Temple's bound or Lehmann's? Two empty orbitals and four lone pairs of thioketene with its C2–S bond stretched to 3.25 Å

Thioketene (C₂H₂S, SMILES C=C=S, with its heavy atoms numbered from the left), with its C2–S bond stretched from 1.56 to 3.25 Å. It lies in the yz plane. We keep 8 electrons in 6 localized RHF/def2-SVP orbitals, and freeze the other 22. Filled in the mean field: 1 = s(S), 2 = sp(C2), 3 = py(S), 4 = px(S). Empty: 5 = py(C2), 6 = pz(S).
H = Σ h_pq E_pq + ½ Σ (pq|rs) (E_pq E_rs − δ_qr E_ps), where E_pq = a†_p↑ a_q↑ + a†_p↓ a_q↓. It is defined by these rounded integrals, in millihartree, with h_pq = h_qp and (pq|rs) = (qp|rs) = (rs|pq). Any others are small, and are set to zero.
h11 = −3444, h22 = −2259, h33 = −2879, h44 = −2879, h55 = −1795, h66 = −2907, h12 = −17, h16 = −74, h26 = −91, h35 = 26
(11|11) = 523, (11|22) = 189, (11|33) = 477, (11|44) = 477, (11|55) = 159, (11|66) = 476, (22|22) = 623, (22|33) = 184, (22|44) = 184, (22|55) = 543, (22|66) = 213, (33|33) = 476, (33|44) = 423, (33|55) = 157, (33|66) = 422, (44|44) = 476, (44|55) = 156, (44|66) = 422, (55|55) = 609, (55|66) = 177, (66|66) = 474
(13|13) = 105, (14|14) = 105, (16|16) = 103, (25|25) = 82, (26|26) = 14, (34|34) = 27, (36|36) = 27, (46|46) = 27
(11|26) = 31, (11|35) = −9, (22|16) = 36, (22|26) = −60, (22|35) = 8, (33|26) = 26, (33|35) = −10, (44|26) = 26, (44|35) = −8, (55|16) = 26, (55|26) = −55, (55|35) = 9, (66|16) = 4, (66|26) = 29, (66|35) = −7
(12|16) = 10, (13|25) = 4, (25|56) = −12

The aim is a narrow proved window on the lowest singlet level of one symmetry. The exact low levels and their states were computed first, by diagonalization. No proof relies on them, but they were used to pose the problem, and help to choose the symmetry, where to start, which bounds to try or keep and when to stop. A ket such as |2ud2ud⟩ is the normalized, spin-adapted configuration with those occupations n1, n2, …, where u and d are single electrons that raise and lower the running spin by ½ (Condon–Shortley phases, creators in orbital order). Numbers are shown rounded, so 0.00 need not be exactly zero, and bounds are rounded outwards. Any number whose inputs aren't all shown comes from unrounded values, and a list of the lowest or largest may stop within a tie.

Setting up
Every term of H conserves the parity of n4 and of n3 + n5. E₁ ≤ E₂ ≤ … are the levels of H on the 37 singlet configurations of 8 electrons with n4 even and n3 + n5 even.
Measure energies from ⟨222200|H|222200⟩ = −13562. The mean field of |222200⟩, F_pq = h_pq + Σ_r n_r [(pq|rr) − ½(pr|rq)], has F11 = −845, F22 = −522, F33 = −367, F44 = −367, F55 = 153, F66 = −12 and F12 = −17, with the rest at most 5 in size.
The lowest diagonal energies:
  |222200⟩ at 0
  ⟨222002|H|222002⟩ = 2F66 − 2F44 + (44|44) + (66|66) − 4(44|66) + 2(46|46) = −2·12 + 2·367 + 476 + 474 − 4·422 + 2·27 = 26 (px(S)² → pz(S)²)
  ⟨220202|H|220202⟩ = 2F66 − 2F33 + (33|33) + (66|66) − 4(33|66) + 2(36|36) = −2·12 + 2·367 + 476 + 474 − 4·422 + 2·27 = 26 (py(S)² → pz(S)²)
  |2ud2ud⟩ at 117.5, |2uu2dd⟩ at 240.5, |2u220d⟩ at 325

A trial state for E₁
Let ψ be the normalized lowest state in a trial space of selected configurations, with the mean μ (an upper bound), the residual r = (H − μ)ψ and the variance σ² = |r|². Select |222200⟩. Then μ = 0.0 and σ² = 19100. Adding a configuration f, with residual r and Δ = H_ff − μ, should lower μ by the second-order gain √(Δ²/4 + r²) − Δ/2 ≈ r²/Δ. Each addition cancels its share of σ², but brings new residuals.
Candidates to add:
  |222002⟩: r = 27, Δ = 26, gain 17, share 4%
  |220202⟩: r = 27, Δ = 26, gain 17, share 4%
  |202220⟩ (sp(C2)² → py(C2)²): r = 82, Δ = 574, gain 11, share 35%
  |022202⟩ (s(S)² → pz(S)²): r = 103, Δ = 965, gain 11, share 56%
Add |222002⟩, |220202⟩ and |202220⟩, the best three of these for μ. Then μ = −28.9 and σ² = 2930. If the first level is E and the second is at least β > μ, then ⟨(H − E)(H − β)⟩ ≥ 0 gives Temple's bound E ≥ μ − σ²/(β − μ), whose last term is the loss.

How many states to follow
The eigenvalues θ₁ ≤ θ₂ ≤ … of H in a trial space of selected configurations (Ritz values) bound the levels from above. Their unit vectors φ_k, with the largest coefficient positive, have residuals r_k = (H − θ_k)φ_k outside that space. Select |222200⟩, |222002⟩, |220202⟩, |2ud2ud⟩, |2uu2dd⟩, |202220⟩, |022202⟩ and |22u2d0⟩. Their matrix's lower triangle:
  |222200⟩: 0
  |222002⟩: 27, 26
  |220202⟩: 27, 27, 26
  |2ud2ud⟩: 0, 0, 0, 117.5
  |2uu2dd⟩: 0, 0, 0, 82.3, 240.5
  |202220⟩: 82, 0, 0, 0, 0, 574
  |022202⟩: 103, 105, 105, 0, 0, 0, 965
  |22u2d0⟩: −2.8, 0, 0, 62.2, −78.4, 0, 0, 363
The lowest Ritz values are −30.3, −1.0, 37.0, 49.4, 268.7 and 402.9, and |r₁|² = 1710. As no β can pass θ₂, Temple's bound for φ₁ must lose at least 1710/29 = 58. Lehmann's bound is Temple's for m states at once. If level m + 1 is at least β > θ_m, then levels 1 to m are at least the eigenvalues, in order, of the matrix L_kl = θ_k δ_kl − r_k·r_l/√((β − θ_k)(β − θ_l)).
Up to E₅, the exact levels have gaps of over 25 above E₂ and E₄. A proof was sought for each. To show Lehmann's bound, the gap above E₄ was picked, by comparing the results for two or more states, leaving out any that needed a longer proof. So follow four states.

A lower bound on E₅
Gershgorin's theorem, with positive weights w, comes from a square (w_g c_f ± w_f c_g)² in the amplitudes of each two coupled configurations. Outside a chosen model space, it puts H above the diagonal matrix G_f = H_ff − R_f/w_f, with R_f = Σ |H_fg| w_g over the others outside. If the model space has m configurations, then by min-max level m + 1 is at least the lowest row G_f.
Take |222200⟩, |220202⟩, |222002⟩ and |2ud2ud⟩ as the model space. Equal weights give:
  |2uu2dd⟩: 240.5 − (78.4 to |22u2d0⟩ + 21 to |2u220d⟩ + 17 to |u2u2dd⟩ + 51 to 7 others) = 73
  |2u220d⟩: 325 − (133 to |202202⟩ + 34 to |ud2202⟩ + 21 to |2uu2dd⟩ + 48 to 3 others) = 89
  |22u2d0⟩: 363 − (103 to |02u2d2⟩ + 78.4 to |2uu2dd⟩ + 29.4 to |u2u2dd⟩ + 86 to 5 others) = 66
The other 30 rows are at least 228. So E₅ ≥ 66. No weights can lift every row above a configuration's second-order energy, the lowest root of t = H_ff − Σ H_fg²/(H_gg − t), since each neighbour g needs w_g ≥ |H_fg| w_f/(H_gg − t). The lowest root, for |2uu2dd⟩, is t = 240.5 − 78²/(363 − t) − 21²/(325 − t) − 16²/(557 − t) − … = 198. The true limit for weights is 191 (computed), the lowest level outside the model space if every coupling is made negative. To reach a target t, start at w = 1 and keep raising each weight to the first whole number above R_f/(H_ff − t).
Take the target t = 180, which bisection finds to be the highest multiple of 10 that weights of up to 20 reach. Three rows fall short, needing 168/60.5 = 2.8 for |2uu2dd⟩, 236/145 = 1.6 for |2u220d⟩ and 297/183 = 1.6 for |22u2d0⟩. The weights settle at 16 for |2uu2dd⟩; 9 for |22u2d0⟩; 4 for |2u220d⟩; 2 for |22u0d2⟩, |20u2d2⟩, |udu2d2⟩, |u2u2dd⟩ and |02u2d2⟩; 1 elsewhere. For example:
  |2uu2dd⟩: 240.5 − (78·9 to |22u2d0⟩ + 21·4 to |2u220d⟩ + 120 to 8 others)/16 = 184
  |22u2d0⟩: 363 − (78.4·16 to |2uu2dd⟩ + 103·2 to |02u2d2⟩ + 186 to 6 others)/9 = 180
So E₅ ≥ 180.

Trial states for E₁
Select |222200⟩, |222002⟩, |220202⟩, |2ud2ud⟩, |2uu2dd⟩, |202220⟩, |022202⟩ and |22u2d0⟩, and follow four states. Then θ = (−30.3, −1.0, 37.0, 49.4) and |r|² = (1710, 7040, 6230, 2620). Here φ₁ = 0.93|222200⟩ − 0.24|222002⟩ − 0.24|220202⟩ − 0.13|202220⟩ + …; φ₂ = 0.71|222002⟩ − 0.71|220202⟩; φ₃ = 0.65|222002⟩ + 0.65|220202⟩ + 0.33|222200⟩ − 0.18|022202⟩ + …; φ₄ = 0.83|2ud2ud⟩ − 0.47|2uu2dd⟩ − 0.28|22u2d0⟩ + 0.02|222200⟩ + …. With β = 180, L11 = −30.32 − 1713/210.3 = −38.47, L22 = −1.0 − 7044/181 = −39.92, L33 = 37.0 − 6230/143 = −6.6, L44 = 49.4 − 2620/130.6 = 29.3, L13 = 2080/√(210.3·143) = 12, L14 = −125.2/√(210.3·130.6) = −0.755 and L34 = −147/√(143·130.6) = −1.1. The other entries are no larger than the last three. Its eigenvalues give E₁ ≥ −42.5, E₂ ≥ −40.0, E₃ ≥ −2.7 and E₄ ≥ 29.3. From here, aim for a window of at most 5 on E₁.
Large residuals:
  |202202⟩: H_ff = 1293, r₁ = 0.93·14 = 13, r₂ = 0, r₃ = 4.6, r₄ = 0.22
  |202022⟩: H_ff = 596, r₁ = −23, r₂ = 0.71·82 = 58, r₃ = 52, r₄ = 0.89
  |20u2d2⟩: H_ff = 557, r₁ = 0.34, r₂ = 0, r₃ = 0.72, r₄ = −0.83·26 − 0.47·16 − 0.28·14 = −33
  |200222⟩: H_ff = 592, r₁ = −23, r₂ = −0.71·82 = −58, r₃ = 52, r₄ = 0.89
  |002222⟩: H_ff = 1543, r₁ = −17, r₂ = 0, r₃ = −0.18·82 − 0.050·103 = −20, r₄ = −0.62
This step's goal is to bring the window on E₁ below 4.6. Steps of one configuration were tried first, but the best falls short of that. Add |202022⟩ and |200222⟩, the best two of these for the window on E₁. Then θ = (−32.25, −12.60, 28.00, 49.38) and |r|² = (466, 820, 2190, 2620). With β = 180, L11 = −32.25 − 466/212 = −34.45, L22 = −12.60 − 820/192.6 = −16.86, L33 = 28.00 − 2193/152 = 13.57, L44 = 49.38 − 2620/130.6 = 29.3, L13 = −126.6/√(212·152) = −0.705, L14 = −184/√(212·130.6) = −1.1 and L24 = 97.4/√(192.6·130.6) = 0.61. The other entries are no larger than the last three. Its eigenvalues give E₁ ≥ −34.48, E₂ ≥ −16.9, E₃ ≥ 13.5 and E₄ ≥ 29.3.

Result
Here φ₁ = 0.90|222200⟩ − 0.29|220202⟩ − 0.28|222002⟩ − 0.13|202220⟩ + …; φ₂ = 0.70|220202⟩ − 0.70|222002⟩ − 0.10|200222⟩ + 0.10|202022⟩ + …; φ₃ = 0.63|222002⟩ + 0.63|220202⟩ + 0.39|222200⟩ − 0.18|022202⟩ + …; φ₄ = 0.83|2ud2ud⟩ − 0.47|2uu2dd⟩ − 0.28|22u2d0⟩ + 0.01|222200⟩ + ….
So E₁ lies in [−34.48, −32.25], a window of 2.23. Also E₂ lies in [−16.9, −12.6], E₃ lies in [13.5, 28] and E₄ lies in [29.3, 49.38]. Diagonalization gives E₁ = −32.79, E₂ = −13.78, E₃ = 25.8, E₄ = 44.5 and E₅ = 264 (computed). Even with the exact E₂ as β, Temple's bound for φ₁ would lose 466/18.5 = 25.
The bootstrap bounds an operator from below by writing it, at fixed electron number and spin, as a constant plus spin-summed squares |O|² = O†O of combinations of aa, a†a† or a†a (the P, Q and G conditions). Its certificates are checked exactly but not printed. The bootstrap of H itself was also solved along the way, and gives the unused bound E₁ ≥ −34.1, which is tighter than the −34.48 used above.